A ground-state bootstrap for a spin-½ chain of period two with YYX, ZZ, X and Z terms

Each cell n ∈ ℤ has two spins ½, with Pauli matrices (Xₙ, Yₙ, Zₙ) and (X′ₙ, Y′ₙ, Z′ₙ), and

H = Σₙ [−YₙY′ₙXₙ₊₁ + ZₙZ′ₙ + 1.5 X′ₙ − Z′ₙ + 0.5 Zₙ].

Without a trial state, bound ⟨Zₙ⟩ and the energy per cell, e, in every translation-invariant ground state.

Bounds are rounded outwards (lower ones down, upper ones up). Widths and percentages come from the printed bounds.

A ground state is stationary and no local operator A can lower its energy, so ⟨[H, A]⟩ = 0 and ⟨A†[H, A]⟩ ≥ 0. For example,

[H, Xₙ] = 2i(0.5Yₙ + YₙZ′ₙ + ZₙY′ₙXₙ₊₁),
[H, Zₙ] = 2i(Yₙ₋₁Y′ₙ₋₁Yₙ − XₙY′ₙXₙ₊₁),
[H, X′ₙ] = 2i(−Y′ₙ + ZₙY′ₙ + YₙZ′ₙXₙ₊₁),
[H, Z′ₙ] = 2i(−1.5Y′ₙ − YₙX′ₙXₙ₊₁).

A semidefinite program over locally translation-invariant density matrices on five spins (ordered 1, 1′, 2, …) gives only ⟨Zₙ⟩ ≥ −1. Each line adds one equation, or the real part of one inequality, rescaled and with its strings translated to the origin. It was picked for its gain and brevity, from up to 12 violated ones tried at that step. Its value at the previous optimum and the program's new bound follow.
- A = X₁Y′₁X₂: ⟨2Z₁ + 2X₁X′₁X₂ + X₁Y′₁Y₂ + 3X₁Z′₁X₂ + Y₁Y′₁X₂ + 2X₁Y′₁Y₂Z′₂ + 2X₁Y′₁Z₂Y′₂X₃⟩ = 0 (was −2.00), and now ⟨Zₙ⟩ ≥ −0.951.
- A = 2X′₁ + 2iY′₁ + Z′₁: ⟨16Z₁ − 19X′₁ + 22Z′₁ + 4Z₁X′₁ − 16Z₁Z′₁ + 10Y₁Y′₁X₂⟩ ≥ 28 (was 12.68), and now ⟨Zₙ⟩ ≥ −0.948.
- A = X′₁Z₂ + 2iY′₁Z₂ + 2Z′₁Z₂: ⟨4Z₁ − 14X′₁ + 8Z′₁ + 2Z₁X′₁ − 5Z₁Z′₁ + 13Y₁Y′₁X₂ + 8X′₁Y₂Y′₂X₃ − 4Z′₁Y₂Y′₂X₃⟩ ≥ 16 (was 15.04), and now ⟨Zₙ⟩ ≥ −0.947.
- A = X₁Y′₁X₂X′₂: ⟨2Z₁X′₂ + 2X₁X′₁X₂X′₂ − 2X₁Y′₁X₂Y′₂ + X₁Y′₁Y₂X′₂ + 3X₁Z′₁X₂X′₂ + Y₁Y′₁X₂X′₂⟩ = 0 (was 0.76), and now ⟨Zₙ⟩ ≥ −0.941.

Starting afresh from ⟨Zₙ⟩ ≤ 1:
- A = X₁Y′₁X₂: ⟨2Z₁ + 2X₁X′₁X₂ + X₁Y′₁Y₂ + 3X₁Z′₁X₂ + Y₁Y′₁X₂ + 2X₁Y′₁Y₂Z′₂ + 2X₁Y′₁Z₂Y′₂X₃⟩ = 0 (was 2.00), and now ⟨Zₙ⟩ ≤ 0.935.
- A = Y′₁X₂ − iY′₁Y₂ − 2Z′₁Y₂: ⟨9Z₁ + 11X′₁ + 8Z₁Z′₁ + 5X′₁Z₂ − 2Z′₁Z₂ + 4X′₁Z′₂ − 2Y₁Y′₁X₂ + 2Z₁Z′₁Z₂ + 4X′₁Z₂Z′₂⟩ ≤ −7 (was 20.68), and now ⟨Zₙ⟩ ≤ 0.835.
- A = Y₁ − 2iX₁X′₁ + X₁Y′₁: ⟨6Z₁ − 3X′₁ − 10Z′₁ − 2Z₁X′₁ − 5Z₁Z′₁ + 2X₁X₂ − 4Y₁Y′₁X₂ + 2Y₁Y′₁Y₂Y′₂⟩ ≤ −8 (was 10.84), and now ⟨Zₙ⟩ ≤ 0.263.
- A = 2Y₁ − iX₁X′₁ + 2iX₁Z′₁: ⟨9Z₁ + 4X′₁ + 12Z′₁ − 4Z₁X′₁ + 16Z₁Z′₁ − 8Y₁Y′₁X₂⟩ ≤ −16 (was 11.84), and now ⟨Zₙ⟩ ≤ −0.540.

Starting afresh from e ≤ 2.477:
- A = X′₁ − 2iZ₁Y′₁ − 2Z₁Z′₁: ⟨4Z₁ − 14X′₁ + 5Z′₁ + 2Z₁X′₁ − 8Z₁Z′₁ − 2X₁X₂ − 4X₁X′₁X₂ + 13Y₁Y′₁X₂ + 8Y₁Y′₁X₂X′₂ − 2Y₁Y′₁Y₂Y′₂⟩ ≥ 16 (was −31.51), and now e ≤ −0.737.
- A = 2Y₁ − 2iX₁X′₁ − Y₁X′₁: ⟨9Z₁ − 8X′₁ − 10Z′₁ − 4Z₁X′₁ − 12Y₁Y′₁X₂ + 8Y₁Y′₁X₂X′₂⟩ ≤ −4 (was 24.62), and now e ≤ −1.347.
- A = Y₁ − iX₁X′₁ + iX₁Z′₁: ⟨3Z₁ − X′₁ + 3Z′₁ − 2Z₁X′₁ + 4Z₁Z′₁ − 2Y₁Y′₁X₂⟩ ≤ −4 (was 2.56), and now e ≤ −1.824.

The state may be averaged over complex conjugation and over the Pauli strings that commute with H, which settles many equations. With the remaining ones that fit the window (for single strings A within it), and the inequalities of all A on k adjacent spins, the bounds are as follows. Widths are those of e, relative to the estimate |e| ≈ 3.14371 from the trial state below.

spins | k | equations | ⟨Zₙ⟩ | e | width / |e| | time
3 | 1 | 1 | −1 to 0.796 | −3.244 to −1.557 | 54% | 0.06 s
4 | 1 | 12 | −0.932 to 0.377 | −3.160 to −1.905 | 40% | 0.08 s
5 | 3 | 32 | −0.919 to −0.907 | −3.14460 to −3.1395 | 0.16% | 0.7 s
6 | 3 | 241 | −0.9186 to −0.9108 | −3.1446 to −3.1414 | 0.10% | 12 s

A matrix-product state of bond dimension 16 has ⟨Zₙ⟩ = −0.9154 and proves e ≤ −3.14371. On five spins:

conditions | ⟨Zₙ⟩
equations only | −0.922 to 0.823
equations, k = 1 | −0.922 to 0.227
equations, k = 2 | −0.920 to −0.775
equations, k = 3 | −0.919 to −0.907
e ≤ −3.14371 only | −0.928 to −0.896
equations, k = 3, e ≤ −3.14371 | −0.9162 to −0.9098

The interval from commutators, of width 0.012, is 2.7 times narrower than the one from the trial energy, of width 0.032. On five spins positivity alone gives e ≥ −3.14477, and commutators raise that to −3.14460, closing about 16% of its gap to −3.14371. Without a trial state, the best bounds are −0.9186 ≤ ⟨Zₙ⟩ ≤ −0.9108 and −3.1446 ≤ e ≤ −3.1414. They come from the first table's row for six spins. The programs' certificates are not printed.